Delsarte–Yudin bounds for 88 particles on the sphere S² with the Yukawa repulsion exp(−10r)/r

N = 88 classical particles lie on the unit sphere in ℝ³, and r is the chord between two. The energy E sums exp(−10r)/r over all 3828 pairs, and E₀ is its minimum.

Bounds are rounded outwards (lower ones down, upper ones up). Gaps come from the printed bounds, and shares of the gap are rounded so that they add up.

Write exp(−10r)/r as f(t), with t = x·y = 1 − r²/2. The zonal polynomials of S² are P₁ = t, P₂ = (3t² − 1)/2, P₃ = (5t³ − 3t)/2, P₄ = (35t⁴ − 30t² + 3)/8, P₅ = (63t⁵ − 70t³ + 15t)/8, P₆ = (231t⁶ − 315t⁴ + 105t² − 5)/16, P₇ = (429t⁷ − 693t⁵ + 315t³ − 35t)/16, … By the addition theorem, each structure factor S_k = 1 + (1/44) Σ_pairs P_k(t) is a sum of squares. For h = Σ c_k P_k,
E = 3872 c₀ − 44 h(1) + Σ_pairs (f − h) + 44 Σ_(k≥1) c_k S_k,
so E₀ ≥ 3872 c₀ − 44 h(1) if h ≤ f and c₁, c₂, … ≥ 0.

Where should h touch f? The uniform moments are ⟨t^j⟩ = 0, 1/3, 0, 1/5, 0, 1/7, 0, 1/9, 0, … If S₁ to S_m vanished, a particle's 87 partners would have Σ t^j = 88⟨t^j⟩ − 1 = −1, 85/3, −1, 83/5, −1, 81/7, −1, 79/9, −1, … up to j = m. Rule m, the Gauss or Radau quadrature for these sums, puts w partners at each root t of a polynomial. As f's derivatives are nonnegative, its Hermite interpolant there is an h ≤ f. Each has c_k ≥ 0, and proves E₀ ≥ 44 Σ w f. The last column is the rule's own 1 + Σ w P_(m+1)(t), which no real configuration can make negative. The table skips some m, and its entries are calculated from the unrounded t and w.
m | polynomial | t (w) | f(t) | lower bound | S_(m+1)
1 | 87t + 1 | −0.011 (87) | 4.677×10⁻⁷ | 0.001 | −42
2 | (t + 1)(129t − 41) | −1 (21.74), 0.318 (65.26) | 1.031×10⁻⁹, 7.240×10⁻⁶ | 0.02 | −47
3 | 126t² + 3t − 41 | −0.582 (43.47), 0.559 (43.53) | 1.056×10⁻⁸, 8.848×10⁻⁵ | 0.1 | −32
4 | (t + 1)(205t² − 76t − 41) | −1 (9.66), −0.299 (44.54), 0.669 (32.8) | 1.031×10⁻⁹, 6.213×10⁻⁸, 0.0003621 | 0.5 | −34
7 | 630t⁴ + 35t³ − 525t² − 15t + 51 | −0.863 (15.08), −0.350 (28.28), 0.321 (28.3), 0.836 (15.33) | 2.142×10⁻⁹, 4.460×10⁻⁸, 7.440×10⁻⁶, 0.005737 | 3.88 | −22
11 | 6006t⁶ + 693t⁵ − 7875t⁴ − 630t³ + 2520t² + 105t − 115 | −0.934 (7.38), −0.668 (15.53), −0.255 (20.16), 0.213 (20.19), 0.628 (15.68), 0.901 (8.07) | 1.462×10⁻⁹, 6.382×10⁻⁹, 8.321×10⁻⁸, 2.829×10⁻⁶, 0.0002081, 0.02637 | 9.50 | −16
15 | degree 8 | −0.963 (4.19), −0.809 (9.21), …, 0.454 (13.64), 0.729 (10.38), 0.917 (6.05) | 1.255×10⁻⁹, 2.887×10⁻⁹, …, 2.761×10⁻⁵, 0.0008643, 0.04213 | 11.636 | −5.5
16 | degree 9 | −1 (0.95), −0.922 (5.72), …, 0.469 (13.01), 0.733 (10.07), 0.918 (5.99) | 1.031×10⁻⁹, 1.562×10⁻⁹, …, 3.237×10⁻⁵, 0.0009246, 0.04273 | 11.690 | 2.4
At m = 17, the rule has a root outside (−1, 1). Rule 16 has S₁₈ = 19, S₁₉ = −3.0, S₂₀ = −5.8, S₂₁ = 0.66, S₂₂ = −0.42.

For an explicit h of degree 7, round the nodes to −0.9, −0.9, −0.3, −0.3, 0.3, 0.3, 0.8, 0.8 (doubled where h is tangent). Calculated unrounded and shown to 5 decimals (or to one digit where that would give 0), f's divided differences are
order 0: 2×10⁻⁹, 2×10⁻⁹, 6×10⁻⁸, 6×10⁻⁸, 0.00001, 0.00001, 0.00283, 0.00283
order 1: 9×10⁻⁹, 1×10⁻⁷, 4×10⁻⁷, 0.00001, 0.00006, 0.00565, 0.05188
order 2: 2×10⁻⁷, 5×10⁻⁷, 0.00002, 0.00008, 0.01119, 0.09245
order 3: 6×10⁻⁷, 0.00001, 0.0001, 0.01011, 0.1625
order 4: 0.00001, 0.00007, 0.0091, 0.13854
order 5: 0.00005, 0.00531, 0.11768
order 6: 0.00309, 0.0661
order 7: 0.03706
h = 2×10⁻⁹ + (9×10⁻⁹)(t + 0.9) + (2×10⁻⁷)(t + 0.9)² + (6×10⁻⁷)(t + 0.9)²(t + 0.3) + 0.00001(t + 0.9)²(t + 0.3)² + 0.00005(t + 0.9)²(t + 0.3)²(t − 0.3) + 0.00309(t + 0.9)²(t + 0.3)²(t − 0.3)² + 0.03706(t + 0.9)²(t + 0.3)²(t − 0.3)²(t − 0.8)
= −0.00017 − 0.00014t + 0.00422t² + 0.00359t³ − 0.02862t⁴ − 0.0244t⁵ + 0.04015t⁶ + 0.03706t⁷
= 0.00125 + 0.00391 P₁ + 0.00558 P₂ + 0.00631 P₃ + 0.00597 P₄ + 0.0045 P₅ + 0.00278 P₆ + 0.00138 P₇.
Here f − h = (t + 0.9)²(t + 0.3)²(t − 0.3)²(t − 0.8)² f⁽⁸⁾(ξ)/40320 ≥ 0, h(1) = 0.0317 and E₀ ≥ 3.4.

Rule 16 violates S₁₉ ≥ 0. Linear programs go further, with h ≤ f proved in interval arithmetic.
degree | k > 16 held at S_k ≈ 0 | nearest shells t (w) with w ≥ 0.01, uncertified | lower bound | next S_k ≤ −0.002 (k ≤ 42) | seconds
19 | 19 | 0.469 (12.98), 0.734 (10.06), 0.918 (5.99) | 11.691 | S₂₀ = −8.7 | 0.1
20 | 19, 20 | 0.473 (12.76), 0.734 (10), 0.918 (5.98) | 11.698 | S₂₁ = −8.2 | 0.1
21 | 19, 20, 21 | 0.479 (12.35), 0.735 (9.91), 0.918 (5.97) | 11.706 | S₂₂ = −10 | 0.1
22 | 19, 20, 21, 22 | 0.492 (11.13), 0.737 (9.75), 0.918 (5.95) | 11.717 | S₂₃ = −9.9 | 0.1
42 | 19, 20, 21, 22, 23, 24, 25, 26, 27, 28, 29, 32, 33, 37, 38, 39, 40, 41 | 0.689 (5.51), 0.764 (5.36), 0.919 (5.83) | 11.779 | – | 0.4

The best of 1000 numerical descents has, numerically, the point group D2, 22 kinds of site and the Delaunay coordinations 5 (×12), 6 (×76), with t from −1 to 0.930. Its verified energy gives 11.779 ≤ E₀ ≤ 12.013. Relative to the upper bound, the gap is 100% at degree 1, 100% at 2, 99% at 3, 96% at 4, 68% at 7, 21% at 11, 3.1% at 15, 2.7% at 16, 2.7% at 19, 2.6% at 20, 2.6% at 21, 2.5% at 22 and 1.9% at 42.

Of the remaining gap of 0.234, Σ (f − h) supplies 49.2% (all shares are uncertified, and from unrounded values). Here the trial's pairs are assigned to the relaxed optimum's nearest shell in t, for the first 7 of 18:
r | partners, relaxed | partners, trial | share of gap
0.403 | 5.83 | 5.86 | 46.2%
0.687 | 5.36 | 5.32 | 2.3%
0.789 | 5.51 | 5.73 | 0.4%
1.020 | 9.44 | 9.23 | 0.2%
1.138 | 4.88 | 5.27 | under 0.1%
1.270 | 2.17 | 3.09 | under 0.1%
1.328 | 9.74 | 8 | under 0.1%
The S_k supply 50.8%, with 22.9% from those that the next table leaves out. Forbidding P_k at degree 42 adds the last column to the relative gap. A 0 means zero within the solvers' tolerance.
k | c_k | relaxed S_k | trial S_k | share of gap | loss
1 | 0.0228 | 0 | 0 | 0% | 98%
2 | 0.0352 | 0 | 0.00062 | 0.4% | 98%
12 | 0.0105 | 0 | 0.026 | 5.1% | 16%
14 | 0.00336 | 0 | 0.016 | 1.0% | 5.1%
15 | 0.00144 | 0 | 0.070 | 1.9% | 2.0%
16 | 0.000399 | 0 | 1.6 | 11.9% | 0.099%
17 | 0 | 9.3 | 8.0 | 0% | 0
18 | 0 | 5.5 | 3.4 | 0% | 0
19 | 0.000197 | 0 | 0.41 | 1.5% | 0.29%
20 | 0.000428 | 0 | 0.75 | 6.1% | 0.39%

No slack term can exceed the gap, so a ground state has every r ≥ 0.22 (by interval bounds on the last f − h; the trial's least is 0.373) and S₁ ≤ 0.234/(44c₁) ≤ 0.24, or |Σx| ≤ 4.6.